Weighted cluster bounds for the Kondo lattice model on the square bilayer at n = 7/8

Spin-½ electrons move on an infinite two-dimensional lattice with sites A and B in each cell. Each site i also has a localized spin ½, labelled i′. Each cell's bonds, with the far end's cell offset in brackets, are of two types:
  α: A–A(1,0), B–B(1,0), A–A(0,1), B–B(0,1)
  β (between the layers): A–B
Each site has five bonds.

  H = −Σ_bonds t T_ij + Σ_sites J_K S_i·S_i′,

with T_ij = Σ_σ (c†_iσ c_jσ + h.c.), n_i = n_i↑ + n_i↓ and S_i the spin at i. Here t = 1 and J_K = 1.5. There are n = 7/8 electrons per site, or 7/4 per cell, and e is the ground-state energy per site. How well do clusters of 2 to 6 sites, and stars, bound e from below?

Bounds are rounded outwards (lower ones down, upper ones up), and levels are rounded down unless marked “about”. Unless stated otherwise, gaps and percentages come from the printed numbers.

Single bonds. Sharing each site's terms equally among its bonds writes H − μ Σ n_i, with μ = −4.3, as a sum of two-site operators h.
  α, 4 per cell: h = −T_12 + 0.3(S_1·S_1′ + S_2·S_2′) + 0.86(n_1 + n_2). With N = 0 to 4 electrons the lowest levels are 0, 0.785 − 0.05√469 ≥ −0.2979, −0.2998, 2.505 − 0.05√469 ≥ 1.4221 and 3.44.
  β, 1 per cell: the same h as α.
A cell has ⟨Σ n_i⟩ = 1.75, so e ≥ [4 × (−0.2998) − 0.2998 − 4.3 × 1.75]/2 = −4.5120.

Stars. Give each site its own terms, with μ = −0.4, and half of each of its bonds. Its neighbours then enter through a single orbital 2, with hopping ½√(Σt²).
  Σt² = 5 × 1², so h = −√1.25 T_12 + 1.5 S_1·S_1′ + 0.4 n_1, with lowest levels 0, −1.5379, −1.9994, −1.3158 and 0.8 for N = 0 to 4.
So e ≥ [2 × (−1.9994) − 0.4 × 1.75]/2 = −2.3494.

Upper bounds come from trial states. Uncorrelated sites, filled at random so as to minimize just the on-site terms, have energy −63/64. A Fermi sea among frozen local spins (hardly any net spin) gives e ≤ −1.8519. Separate strips holding 3/5 of the bonds, in matrix-product states of bond dimension 50, give e ≤ −1.6555. A gap is the distance from a lower bound to −1.8519, relative to the energy −63/64 + 1.8519 ≈ 0.8675 gained over the uncorrelated sites.

Anderson's clusters. Averaging a ground state over the lattice's symmetries keeps its energy and gives equivalent terms equal means. All sites are equivalent. So if a cluster operator h has the same total coefficient, for each type of term, as one cell of H − μ Σ n_i, then 2e − 1.75μ = ⟨h⟩, which is at least the lowest level λ of h over all sectors of particle number and Sᶻ. Each bound has its own best μ, and a cluster's means refer to a mixture of the lowest states of h with the right density. The table gives the lower bound on e when each total is shared equally, and when the shares are optimized. Sites are named by position, so B10 is site B of cell (1,0).
row | sites | shape | bonds | largest sector | equal weights | optimized | gap | seconds
(a) | A00 B00 A01 | path | 1α 1β | 56 | −4.3725 | −3.9831 | 246% | <0.1
(b) | A00 B00 A01 B01 | 4-ring | 2α 2β | 346 | −3.7470 | −3.7470 | 218% | 0.1
(c) | A00 B00 A01 A10 | star | 2α 1β | 346 | −3.3990 | −3.0655 | 140% | 0.3
(d) | A00 B00 A01 B01 A10 | 4-ring, one dangling site | 3α 2β | 2252 | −3.3914 | −3.0589 | 139% | 12
(e) | A00 A01 B01 A02 A11 | star | 3α 1β | 2252 | −3.0349 | −2.6084 | 87% | 3
(f) | A00 B00 A01 B01 A10 B10 | two 4-rings | 4α 3β | 15184 | −3.1824 | −3.0413 | 137% | 44
(g) | A01 A10 A11 B11 A12 A21 | star | 4α 1β | 15184 | −2.8419 | −2.3487 | 57% | 60
With equal weights (f) loses to some smaller cluster. Optimized, (e) with 5 sites beats every equal-weight row. At equal size, optimized (c) beats (b), (e) beats (d) and (g) beats (f) despite having fewer bonds.

Number the sites as listed, from 1. Row (a) has bonds α 13, β 12. Its optimized weights, at μ = −2.31, round to
  h = −4 T_13 − T_12 + 2.12 S_1·S_1′ + 0.04 S_2·S_2′ + 0.84 S_3·S_3′ + 2.59 n_1 − 0.12 n_2 + 2.15 n_3.
With 0, 1, 2, … electrons the lowest levels are about 0.00, −2.73, −3.925, −3.923, −3.79, 1.84, 9.24. The proved minimum gives e ≥ [−3.9247 − 2.31 × 1.75]/2 = −3.9836. A separate certificate, not shown, has less rounded coefficients, and its own minimum over all particle numbers gives −3.9831.

Row (c) has bonds α 13 14, β 12. Its optimized weights, at μ = −0.42, round to
  h = −4(T_13 + T_14)/2 − T_12 + 3 S_1·S_1′ + 0.84 n_1.
The levels are about 0.00, −3.79, −5.396, −5.396, −5.396, −5.396, −5.396, −3.24, 1.68. The proved minimum gives e ≥ [−5.3960 − 0.42 × 1.75]/2 = −3.0655.

Row (e) has bonds α 12 24 25, β 23. In its certificate, at μ = −0.37, h is the sum over rows of the coefficient times the average of the operators.
operators | equal share | mean at equal shares (uncertified) | optimized coefficient, rounded
S_i·S_i′, total 3:
  S_1·S_1′, S_4·S_4′, S_5·S_5′ | 3/5 | −0.42 | 0
  S_2·S_2′ | 1/5 | −0.04 | 3
  S_3·S_3′ | 1/5 | −0.55 | 0
n_i, total 0.74:
  n_1, n_4, n_5 | 3/5 | 0.84 | 0
  n_2 | 1/5 | 0.99 | 0.74
  n_3 | 1/5 | 0.88 | 0
The terms that leave no choice add −4(T_12 + T_24 + T_25)/3 − T_23.
The levels are about 0.00, −3.38, −4.569, −4.569, −4.569, −4.569, −4.569, −4.569, −4.569, −2.94, 1.48. The proved minimum gives e ≥ [−4.5692 − 0.37 × 1.75]/2 ≥ −2.6084. Equal weights let ⟨S_2·S_2′⟩ exceed ⟨S_3·S_3′⟩ by 0.51, and the optimum brings both to about −0.17.

Reweighting (e) gains 0.4265, or 36% of its gap at equal weights. By the unrounded bounds of separate runs, reweighting only S_i·S_i′ gives 95% of that gain and only n_i gives 4%.

The gap 0.7565 of (e) splits among the terms of H by the difference of their uncertified means:
term | coefficient per site | mean in the bound | in the best trial state | part of the gap
T_ij on α bonds | −2 | 0.9903 | 0.7043 | 0.5720
T_ij on β bonds | −0.5 | 0.7427 | 0.7264 | 0.0082
S_i·S_i′ | 1.5 | −0.1709 | −0.0534 | 0.1763

Result: −2.3487 ≤ e ≤ −1.8519, a gap of 57%. The lower bound comes from row (g), by a separate certificate that is not shown.